Concavity between exact solutions for a sextic potential in five dimensions

(a) A particle in five dimensions has H = −∇² + V with V = 4r⁶ + 12r⁴ − 23r² (ħ²/2m = 1). E₀ is its lowest energy with angular momentum ℓ = 2. Enclose E₀ using nearby potentials whose lowest states are known in closed form.
(b) As in (a), with V = 4r⁶ + 12r⁴ − 27r² and ℓ = 3.

Bounds, including those on roots, are rounded outwards (lower ones down, upper ones up). Gaps and percentages come from the rounded numbers as printed.

(a) Writing ψ = r²Yf(r), with Y a spherical harmonic, makes f a radial function in 9 dimensions, with ∇²f = f″ + 8f′/r and weight r⁸.

Let λ be the coefficient of r² in V, here −23. The lowest level E(λ) is a minimum of linear functions, so it is concave. With φ = e^(−r⁴/2 − 3r²/2),
  Hφ = [(λ + 13)r² + 27]φ
  H(r²φ) = [(λ + 21)r⁴ + 39r² − 18]φ
  H(r⁴φ) = [(λ + 29)r⁶ + 51r⁴ − 44r²]φ
  H(r⁶φ) = [(λ + 37)r⁸ + 63r⁶ − 78r⁴]φ
At λ = −8N − 13, H keeps polynomials of degree N in r², times φ. The N + 1 eigenfunctions so found have at most N nodes, so they are the lowest.

N = 0, λ = −13: E = 27.

N = 1, λ = −21: the matrix [[27, −18], [−8, 39]] has the characteristic polynomial E² − 66E + 909, with lowest root 33 − 6√5, between 19.5835 and 19.5836.

N = 2, λ = −29: the matrix [[27, −18, 0], [−16, 39, −44], [0, −8, 51]] has the characteristic polynomial E³ − 117E² + 3779E − 29511, with lowest root between 11.5032 and 11.5033.

N = 3, λ = −37: the matrix [[27, −18, 0, 0], [−24, 39, −44, 0], [0, −16, 51, −78], [0, 0, −8, 63]] has the characteristic polynomial E⁴ − 180E³ + 10030E² − 178308E + 410265, with lowest root between 2.6879 and 2.688.

The chord from N = 1 to 2 lies under the curve, so E₀ ≥ (3/4)(19.5835) + (1/4)(11.5032) ≥ 17.5634. The chord from N = 3 to 2, continued, lies over it: E₀ ≤ (7/4)(11.5033) − (3/4)(2.6879) ≤ 18.1149. The chord from N = 0 to 1, continued, lies over it: E₀ ≤ (5/4)(19.5836) − (1/4)(27) ≤ 17.7295.

A rough trial state does no better. Take f = φ = r² e^(−13r²/4), so that f′/φ = 2/r − 13r/2. Averaging over the normalized φ², ⟨rⁿ⁺²⟩/⟨rⁿ⟩ = (n + 13)/13, so ⟨1/r²⟩ = 13/11, ⟨r²⟩ = 1, ⟨r⁴⟩ = 15/13 and ⟨r⁶⟩ = 255/169. Then
  kinetic = ⟨169r²/4 − 26 + 4/r²⟩ = 169/4 − 26 + 52/11 = 923/44
  potential = ⟨4r⁶ + 12r⁴ − 23r²⟩ = 1020/169 + 180/13 − 23 = −527/169
and E₀ ≤ 923/44 − 527/169 = 132799/7436 < 17.8590.

So 17.5634 ≤ E₀ ≤ 17.7295, a gap of 0.63% of the height above the bottom of the well (26.5). Numerically (uncertified) E₀ ≈ 17.62864. On the same scale the lower bound misses it by 0.25%, and the upper bounds 18.1149, 17.7295 and 17.8590 by 1.8%, 0.38% and 0.87%.

(b) Writing ψ = r³Yf(r), with Y a spherical harmonic, makes f a radial function in 11 dimensions, with ∇²f = f″ + 10f′/r and weight r¹⁰.

Let λ be the coefficient of r² in V, here −27. With φ = e^(−r⁴/2 − 3r²/2),
  Hφ = [(λ + 17)r² + 33]φ
  H(r²φ) = [(λ + 25)r⁴ + 45r² − 22]φ
  H(r⁴φ) = [(λ + 33)r⁶ + 57r⁴ − 52r²]φ
  H(r⁶φ) = [(λ + 41)r⁸ + 69r⁶ − 90r⁴]φ
At λ = −8N − 17, H keeps polynomials of degree N in r², times φ.

N = 0, λ = −17: E = 33.

N = 1, λ = −25: the matrix [[33, −22], [−8, 45]] has the characteristic polynomial E² − 78E + 1309, with lowest root 39 − 2√53, between 24.4397 and 24.4398.

N = 2, λ = −33: the matrix [[33, −22, 0], [−16, 45, −52], [0, −8, 57]] has the characteristic polynomial E³ − 135E² + 5163E − 50853, with lowest root between 15.2308 and 15.2309.

N = 3, λ = −41: the matrix [[33, −22, 0, 0], [−24, 45, −52, 0], [0, −16, 57, −90], [0, 0, −8, 69]] has the characteristic polynomial E⁴ − 204E³ + 13166E² − 286332E + 1180377, with lowest root between 5.3188 and 5.3189.

The chord from N = 1 to 2 lies under the curve, so E₀ ≥ (3/4)(24.4397) + (1/4)(15.2308) ≥ 22.1374. The chord from N = 3 to 2, continued, lies over it: E₀ ≤ (7/4)(15.2309) − (3/4)(5.3188) ≤ 22.665. The chord from N = 0 to 1, continued, lies over it: E₀ ≤ (5/4)(24.4398) − (1/4)(33) ≤ 22.2998.

A rough trial state does no better. Take f = φ = r^(5/2) e^(−7r²/2), so that f′/φ = 5/(2r) − 7r. Averaging over the normalized φ², ⟨rⁿ⁺²⟩/⟨rⁿ⟩ = (n + 16)/14, so ⟨1/r²⟩ = 1, ⟨r²⟩ = 8/7, ⟨r⁴⟩ = 72/49 and ⟨r⁶⟩ = 720/343. Then
  kinetic = ⟨49r² − 35 + 25/(4r²)⟩ = 56 − 35 + 25/4 = 109/4
  potential = ⟨4r⁶ + 12r⁴ − 27r²⟩ = 2880/343 + 864/49 − 216/7 = −1656/343
and E₀ ≤ 109/4 − 1656/343 = 30763/1372 < 22.4221.

So 22.1374 ≤ E₀ ≤ 22.2998, a gap of 0.48% of the height above the bottom of the well (34.1). Numerically (uncertified) E₀ ≈ 22.20059. On the same scale the lower bound misses it by 0.19%, and the upper bounds 22.6650, 22.2998 and 22.4221 by 1.4%, 0.29% and 0.65%.